Temple's bound for BeH₃⁶⁺ as a piece of the body-centred cubic lattice

Nuclei 1–4, of charges 1, 4, 1, 1, are fixed at (0,0,1), (0,2,1), (1,1,0) and (2,2,1), in units of 2.5/√3. An electron in ℝ³, at distances r₁, …, r₄ from them, has H = −½Δ − 1/r₁ − 4/r₂ − 1/r₃ − 1/r₄ in atomic units. We enclose its ground energy E from a trial function's mean ⟨H⟩ and variance σ².

Bounds are rounded outwards (lower ones down, upper ones up), and gaps come from the printed numbers. Each basis's ⟨H⟩ and Eckart's numerator are rounded up, and ρ and Eckart's denominator down.

The point group Cs makes the sites within {1,4} equivalent. The distances, which the sums use unrounded, are
site | to 1 | to 2 | to 3 | to 4 | others' charge/distance, summed | ⟨H⟩ in its 1s orbital
1 | 0 | 2.89 | 2.5 | 4.08 | 2.03 | −2.50
2 | 2.89 | 0 | 2.5 | 2.89 | 1.09 | −9.09
3 | 2.5 | 2.5 | 0 | 2.5 | 2.40 | −2.84

The ground state has no node, so the group leaves it unchanged, and all trial functions below are invariant too. If ρ is at most the next level of that symmetry, then ⟨(H−E)(H−ρ)⟩ ≥ 0, so E ≥ ⟨H⟩ − σ²/(ρ − ⟨H⟩) once ⟨H⟩ < ρ. Birman–Schwinger with N Sturmian shells on each of the 4 sites and a bounded tail certifies these floors under the first three such levels:
N | lowest | second | third | time
2 | −12.6 | −4.59 | −4.51 | 20 ms
4 | −10.6 | −3.70 | −3.43 | 20 ms
6 | −9.83 | −3.56 | −3.18 | 70 ms
8 | −9.49 | −3.50 | −3.12 | 0.2 s
12 | −9.249 | −3.458 | −3.087 | 3.4 s
So take ρ = −3.46.

As a first trial function u, add up
3e^(−1.5r₂²) + 10e^(−8r₂²) + 7e^(−50r₂²).
With T = −½Δ and V = T − H, normalized u has ⟨T⟩ = 7.06, ⟨V⟩ = 16.04, ‖Tu‖² = 193.7, 2⟨Tu,Vu⟩ = 528.0 and ⟨V²⟩ = 466.9. So ⟨H⟩ is in [−8.98, −8.97] and σ² = ‖Hu‖² − ⟨H⟩² ≈ 193.7 − 528.0 + 466.9 − 80.6, from unrounded integrals, is at most 52.1, which gives E ≥ −8.98 − 52.1/5.51 ≥ −18.5.

Now give each site Gaussians with exponents 0.4×2.5ʲ, j = 0–31 for s, 1–10 for p, 1–6 for d and 2–4 for f, and keep their combinations of that symmetry; the interval integrals take 3.0 s. Temple uses the Ritz vector, and Lehmann's bound is Temple's maximized over the basis, which grows in j or in angular momentum, whichever gives the smaller σ². The split is the percentage of σ² within 0.03 of a site, from 0.03 to 0.3, and beyond 0.3 (uncertified).
basis | size | ⟨H⟩ | σ² ≤ | split | Temple | Lehmann | its gap/(−E)
s, j≤3 | 12 | −8.406 | 65.2 | 40/53/7 | −21.59 | −11.51 | 34%
s, j≤6 | 21 | −9.072 | 46.1 | 88/12/<1 | −17.29 | −11.22 | 24%
s, j≤10 | 33 | −9.092 | 9.13 | 99/1/<1 | −10.72 | −10.08 | 11%
s, j≤15 | 48 | −9.092 | 0.964 | 99/<1/1 | −9.27 | −9.26 | 1.8%
s, j≤20 | 63 | −9.0928 | 0.105 | 93/1/6 | −9.112 | −9.111 | 0.20%
s, j≤25 | 78 | −9.09282 | 0.0169 | 59/4/37 | −9.0959 | −9.0958 | 0.033%
s, j≤31 | 96 | −9.09282 | 0.00770 | 9/9/82 | −9.0942 | −9.0942 | 0.015%
sp, j≤31 | 166 | −9.093679 | 0.00151 | 43/8/49 | −9.09395 | −9.09394 | 0.0029%
spd, j≤31 | 232 | −9.093692 | 0.00138 | 48/8/44 | −9.09394 | −9.09393 | 0.0026%
spdf, j≤31 | 277 | −9.093692 | 0.00138 | 48/8/44 | −9.09394 | −9.09393 | 0.0026%
In the last row Temple's bound is 0.00138/5.63 ≈ 0.00025 under ⟨H⟩, and beats the Sturmian floor −9.249.

Raising the top exponent from 3815 to 372529 divides σ² by 9.5 and lifts Temple's bound by 1.5, while the unrounded ⟨H⟩ moves by 9×10⁻⁵. A missing cusp costs variance in proportion to (charge × ψ)² at the site. The best ψ has |ψ| < 0.0001 at {1,4}, |ψ| = 4.5 at {2} and |ψ| = 0.00048 at {3}, which, counting every site, predicts shares of <1%, 100% and <1%; within 0.03 of the sites, the row s, j≤10 has <1%, 100% and <1%. In the row s, j≤3, Lehmann's vector cuts Temple's error, measured from −9.093692, 5.2-fold although only 24% of it is the wanted state; 40% is the last row's second Ritz state, at −3.41.

Leaving out some of the 277 functions moves the two unrounded bounds as follows:
left out | ⟨H⟩ rises by | Lehmann falls by
j>10 | 9.1×10⁻⁵ | 0.69
exponents up to 1 | 0.019 | 0.0065
p | 0.00082 | 0.00021
d | 1.3×10⁻⁵ | 9.5×10⁻⁶
f | 5.6×10⁻⁷ | 5.3×10⁻⁷
those on {1,4} | 6.4×10⁻⁷ | 3.5×10⁻⁷
those on {2} | 6.0 | no bound is left
those on {3} | 5.1×10⁻⁷ | 3.5×10⁻⁷

With ρ = −4.59 from N = 2, Temple's last gap would be 0.00031 in place of 0.00025. Lehmann's method with two levels under ρ = −3.09 gives E ≥ −9.09392. Its floor for the second level of this symmetry is no better than the Sturmian one, which, with the second Ritz value, puts that level in [−3.458, −3.407], which is [5.635, 5.687] above E. By Eckart's inequality, at most (⟨H⟩ − E)/(ρ − E) ≤ 0.00023/5.63 ≤ 4.1×10⁻⁵ of the last Ritz vector's squared norm lies outside the true state. Altogether −9.09392 ≤ E ≤ −9.093692.